Delsarte–Yudin bounds for 41 particles on the sphere S² with the Riesz repulsion 1/r⁴

N = 41 classical particles lie on the unit sphere in ℝ³, and r is the chord between two. The energy E sums 1/r⁴ over all 820 pairs, and E₀ is its minimum.

Bounds are rounded outwards (lower ones down, upper ones up). Gaps come from the printed bounds, and shares of the gap are rounded so that they add up.

With t = x·y = 1 − r²/2, a pair has f(t) = 1/(2 − 2t)². The zonal polynomials of S² are P₁ = t, P₂ = (3t² − 1)/2, P₃ = (5t³ − 3t)/2, P₄ = (35t⁴ − 30t² + 3)/8, P₅ = (63t⁵ − 70t³ + 15t)/8, P₆ = (231t⁶ − 315t⁴ + 105t² − 5)/16, P₇ = (429t⁷ − 693t⁵ + 315t³ − 35t)/16, … By the addition theorem, each structure factor S_k = 1 + (2/41) Σ_pairs P_k(t) is a sum of squares. For h = Σ c_k P_k,
E = 840.5 c₀ − 20.5 h(1) + Σ_pairs (f − h) + 20.5 Σ_(k≥1) c_k S_k,
so E₀ ≥ 840.5 c₀ − 20.5 h(1) if h ≤ f and c₁, c₂, … ≥ 0.

Where should h touch f? The uniform moments are ⟨t^j⟩ = 0, 1/3, 0, 1/5, 0, 1/7, 0, 1/9, 0, … If S₁ to S_m vanished, a particle's 40 partners would have Σ t^j = 41⟨t^j⟩ − 1 = −1, 38/3, −1, 36/5, −1, 34/7, −1, 32/9, −1, … up to j = m. Rule m, the Gauss or Radau quadrature for these sums, puts w partners at each root t of a polynomial. As f's derivatives are nonnegative, its Hermite interpolant there is an h ≤ f. Each has c_k ≥ 0, and proves E₀ ≥ 20.5 Σ w f. The last column is the rule's own 1 + Σ w P_(m+1)(t), which no real configuration can make negative. The table skips some m, and its entries are calculated from the unrounded t and w.
m | polynomial | t (w) | f(t) | lower bound | S_(m+1)
1 | 40t + 1 | −1/40 (40) | 0.2380 | 195 | −19
2 | (t + 1)(117t − 35) | −1 (9.98), 0.299 (30.02) | 0.06250, 0.5090 | 326 | −20
3 | 111t² + 6t − 35 | −0.589 (19.93), 0.535 (20.07) | 0.09899, 1.157 | 516 | −14
4 | (t + 1)(175t² − 58t − 35) | −1 (4.42), −0.311 (20.39), 0.643 (15.19) | 0.06250, 0.1454, 1.958 | 676 | −14
6 | (t + 1)(1015t³ − 315t² − 435t + 63) | −1 (2.46), −0.592 (12.97), 0.137 (15.37), 0.765 (9.19) | 0.06250, 0.09870, 0.3358, 4.514 | 985 | −10
7 | 875t⁴ + 140t³ − 690t² − 60t + 63 | −0.868 (6.8), −0.370 (12.77), 0.282 (12.89), 0.796 (7.53) | 0.07168, 0.1332, 0.4845, 6.011 | 1101 | −7.7
8 | (t + 1)(1323t⁴ − 308t³ − 882t² + 132t + 63) | −1 (1.54), −0.737 (8.62), −0.214 (12.1), 0.371 (11.15), 0.813 (6.59) | 0.06250, 0.08288, 0.1695, 0.6314, 7.164 | 1170.2 | −6.6
9 | 1008t⁵ + 315t⁴ − 980t³ − 210t² + 180t + 15 | −0.914 (4.44), −0.577 (9.02), −0.079 (10.9), 0.435 (9.66), 0.823 (5.99) | 0.06822, 0.1005, 0.2148, 0.7819, 8.010 | 1210.6 | −3.4
10 | (t + 1)(2541t⁵ + 105t⁴ − 2310t³ − 70t² + 385t + 5) | −1 (0.95), −0.834 (5.55), −0.479 (8.75), −0.013 (10), 0.459 (8.96), 0.826 (5.79) | 0.06250, 0.07429, 0.1142, 0.2436, 0.8543, 8.295 | 1222.0 | 1.0
At m = 11, the rule has a root outside (−1, 1). Rule 10 has S₁₂ = 12, S₁₃ = −1.1, S₁₄ = −2.6, S₁₅ = 0.28, S₁₆ = 0.49.

For an explicit h of degree 6, round the nodes to −1, −0.6, −0.6, 0.15, 0.15, 0.75, 0.75 (doubled where h is tangent). Calculated unrounded and shown to 4 decimals, f's divided differences are
order 0: 0.0625, 0.0977, 0.0977, 0.346, 0.346, 4, 4
order 1: 0.0879, 0.1221, 0.3312, 0.8142, 6.09, 32
order 2: 0.0854, 0.2788, 0.644, 8.793, 43.1834
order 3: 0.1681, 0.487, 6.0363, 57.3173
order 4: 0.2773, 4.1106, 37.986
order 5: 2.1905, 25.0929
order 6: 13.0871
h = 0.0625 + 0.0879(t + 1) + 0.0854(t + 1)(t + 0.6) + 0.1681(t + 1)(t + 0.6)² + 0.2773(t + 1)(t + 0.6)²(t − 0.15) + 2.1905(t + 1)(t + 0.6)²(t − 0.15)² + 13.0871(t + 1)(t + 0.6)²(t − 0.15)²(t − 0.75)
= 0.1854 + 1.1837t + 0.2884t² − 7.063t³ − 2.1371t⁴ + 17.2406t⁵ + 13.0871t⁶
= 1.7237 + 4.3347 P₁ + 5.203 P₂ + 4.8373 P₃ + 3.5906 P₄ + 2.1893 P₅ + 0.9065 P₆.
Here f − h = (t + 1)(t + 0.6)²(t − 0.15)²(t − 0.75)² f⁽⁷⁾(ξ)/5040 ≥ 0, h(1) = 22.7851 and E₀ ≥ 981.

Rule 10 violates S₁₃ ≥ 0. Linear programs go further, with h ≤ f proved in interval arithmetic.
degree | k > 10 held at S_k ≈ 0 | nearest shells t (w) with w ≥ 0.01, uncertified | lower bound | next S_k ≤ −0.002 (k ≤ 30) | seconds
13 | 13 | −0.011 (9.96), 0.46 (8.94), 0.826 (5.79) | 1222.2 | S₁₄ = −3.7 | 0.1
14 | 13, 14 | 0.013 (9.12), 0.464 (8.77), 0.827 (5.76) | 1223.3 | S₁₅ = −3.3 | 0.1
15 | 13, 14, 15 | 0.072 (6.39), 0.47 (8.5), 0.827 (5.74) | 1224.5 | S₁₆ = −3.9 | 0.1
16 | 13, 14, 15, 16 | 0.195 (3.4), 0.48 (7.91), 0.828 (5.7) | 1225.9 | S₁₇ = −3.6 | 0.1
30 | 13, 14, 15, 16, 17, 18, 19, 22, 26, 27, 28, 29, 30 | 0.375 (4.73), 0.519 (4.87), 0.829 (5.63) | 1228.1 | – | 0.2

The best of 1000 numerical descents has, numerically, the point group D3h, 7 kinds of site and the Delaunay coordinations 5 (×12), 6 (×29), with t from −1 to 0.853. Its verified energy gives 1228.1 ≤ E₀ ≤ 1245.3. Relative to the upper bound, the gap is 84% at degree 1, 74% at 2, 59% at 3, 46% at 4, 21% at 6, 12% at 7, 6.0% at 8, 2.8% at 9, 1.9% at 10, 1.9% at 13, 1.8% at 14, 1.7% at 15, 1.6% at 16 and 1.4% at 30.

Of the remaining gap of 17.2, Σ (f − h) supplies 58.9% (all shares are uncertified, and from unrounded values). Here the trial's pairs are assigned to the relaxed optimum's nearest shell in t, for the first 7 of 13:
r | partners, relaxed | partners, trial | share of gap
0.586 | 5.63 | 5.71 | 56.9%
0.981 | 4.87 | 5.12 | 1.4%
1.118 | 4.73 | 2.78 | 0.1%
1.165 | 0.013 | 2.05 | under 0.1%
1.410 | 7.43 | 6.73 | 0.3%
1.552 | 3.39 | 4.24 | 0.2%
1.705 | 1.94 | 1.32 | under 0.1%
The S_k supply 41.1%, with 10.2% from those that the next table leaves out. Forbidding P_k at degree 30 adds the last column to the relative gap. A 0 means zero within the solvers' tolerance.
k | c_k | relaxed S_k | trial S_k | share of gap | loss
1 | 7.50 | 0 | 0 | 0% | 93%
2 | 9.91 | 0 | 0.00077 | 0.9% | 80%
6 | 5.53 | 0 | 0.012 | 7.9% | 25%
7 | 3.54 | 0 | 0.0091 | 3.9% | 16%
8 | 1.94 | 0 | 0.013 | 3.0% | 8.6%
9 | 0.838 | 0 | 0.010 | 1.0% | 4.0%
10 | 0.228 | 0 | 0.12 | 3.4% | 0.63%
11 | 0 | 3.1 | 3.9 | 0% | 0
12 | 0 | 7.0 | 5.2 | 0% | 0
13 | 0.0836 | 0 | 0.26 | 2.7% | 0.18%
15 | 0.170 | 0 | 0.40 | 8.1% | 0.21%

No slack term can exceed the gap, so a ground state has every r ≥ 0.39 (by interval bounds on the last f − h; the trial's least is 0.543) and S₁ ≤ 17.2/(20.5c₁) ≤ 0.12, or |Σx| ≤ 2.3.